Exact dimer ground states of a spin-(½, ½, 1) chain with one dimer and a lone spin per cell

Each cell n ∈ ℤ has spins aₙ, bₙ and cₙ of lengths ½, ½ and 1 (ħ = 1), in that order. With Tₙ = aₙ + bₙ,

H = D + λV, D = Σₙ 0.5 Tₙ², V = Σₙ [aₙ·Tₙ₊₁ + aₙ₊₁·Tₙ − cₙ₊₁·Tₙ].

Singlets on these dimers have energy 0. Bracket the range −λ₋ ≤ λ ≤ λ₊ in which no state is lower.

Bounds are rounded outwards (lower ones down, upper ones up), but values after ≈ are rounded to the nearest. Percentages come from the printed bounds.

If C is a spin, or a sum of spins, outside a dimer of total spin T, and has length at most ℓ, then −r T²/2 ≤ C·T ≤ ℓ T²/2, with r = 1 for ℓ = ½ and ℓ + 1 otherwise, the triplet being the worst case. H ≥ 0 as long as each dimer's term in D pays for its terms in λV.

For λ > 0, the terms of V, grouped by dimer, obey (aₙ₋₁ + aₙ₊₁)·Tₙ − cₙ₊₁·Tₙ ≥ −(2 + 1) Tₙ²/2, so λ₊ ≥ 1/3. H is also the sum of the translates of

0.31 T₁² + 0.12 T₂² + 0.07 T₃² + λ[0.4 a₁·T₂ + 0.6 a₂·T₃ + 0.94 a₂·T₁ + 0.06 a₃·T₂ − c₂·T₁],

which on a₁…b₃ first turns negative at |λ| = 0.3940 for total spin 0, 0.3779 for 1, 0.3779 for 2 and 0.3779 for 3 (and no sooner for any other), so λ₊ ≥ 0.377.

Any state with ⟨λV⟩ < 0 wins once |λ| > ⟨D⟩/|⟨V⟩|. Trial states that gained little or nothing are left out. As a product state that repeats every two cells, point a₁, b₁, c₂ up and c₁, a₂, b₂ down. Per cell this has ⟨D⟩ = 1 and ⟨V⟩ = −2, so λ₊ ≤ 1/2. Matrix-product states of bond dimension χ give λ₊ ≤ 0.9663/2.2367 ≤ 0.4321 (χ = 4), 0.8893/2.0942 ≤ 0.4247 (χ = 8) and 0.7862/1.8604 ≤ 0.4226 (χ = 16). The shares printed above for a₁…b₃ are rounded, so its optimized bound below is higher. Sharing each term among its copies in a cluster, equally or optimally, gives these lower bounds on λ₊:

best cluster tried of each length | equal shares | optimized | short of 0.4226 by | time
a₁…c₂ | 0.333 | 0.353 | 16% | 0.02 s
a₁…a₃ | 0.351 | 0.354 | 16% | 0.03 s
a₁…b₃ | 0.290 | 0.378 | 11% | 0.07 s
a₁…c₃ | 0.337 | 0.392 | 7.2% | 0.2 s
a₁…a₄ | 0.363 | 0.393 | 7.0% | 1 s
a₁…b₄ | 0.308 | 0.398 | 5.8% | 6 s

So 0.398 ≤ λ₊ ≤ 0.4226. The lower bound comes from the row a₁…b₄, and the upper from the state with χ = 16, by separate certificates that are not printed.

For λ < 0, the terms of −V, grouped by dimer, obey cₙ₊₁·Tₙ − (aₙ₋₁ + aₙ₊₁)·Tₙ ≥ −(2 + 1) Tₙ²/2, so λ₋ ≥ 1/3. H is also the sum of the translates of

(5/12) T₁² + (1/12) T₂² + λ[a₁·T₂ + a₂·T₁ − c₂·T₁],

which on a₁…c₂ first turns negative at |λ| = 0.3607 for total spin 0, 0.3607 for 1, 0.3607 for 2 and 0.5154 for 3 (and no sooner for any other), so λ₋ ≥ 0.36.

As a product state that repeats every cell, couple c₂ with b₁ to total spin ½, pointing down, so that ⟨b₁·c₂⟩ = −1, ⟨cᶻ₂⟩ = −2/3 and ⟨bᶻ₁⟩ = 1/6; point a₁ up. Per cell this has ⟨D⟩ = 5/6 and ⟨V⟩ = 2, so λ₋ ≤ 5/12 ≈ 0.4167. Matrix-product states give λ₋ ≤ 0.9591/2.3228 ≤ 0.413 (χ = 4), 0.9097/2.2799 ≤ 0.3991 (χ = 8), 0.8833/2.2606 ≤ 0.3908 (χ = 16) and 0.8877/2.2774 ≤ 0.3898 (χ = 32). The shares printed above for a₁…c₂ are rounded, so its optimized bound below is higher. Clusters give these lower bounds on λ₋:

best cluster tried of each length | equal shares | optimized | short of 0.3898 by | time
a₁…c₂ | 0.235 | 0.361 | 7.4% | 0.02 s
a₁…a₃ | 0.245 | 0.361 | 7.4% | 0.04 s
a₁…b₃ | 0.163 | 0.363 | 6.9% | 0.06 s
a₁…c₃ | 0.284 | 0.378 | 3.0% | 0.2 s
a₁…a₄ | 0.297 | 0.378 | 3.0% | 1 s
a₁…b₄ | 0.229 | 0.378 | 3.0% | 6 s

So 0.378 ≤ λ₋ ≤ 0.3898. The lower bound comes from the row a₁…c₃, and the upper from the state with χ = 32, by separate certificates that are not printed.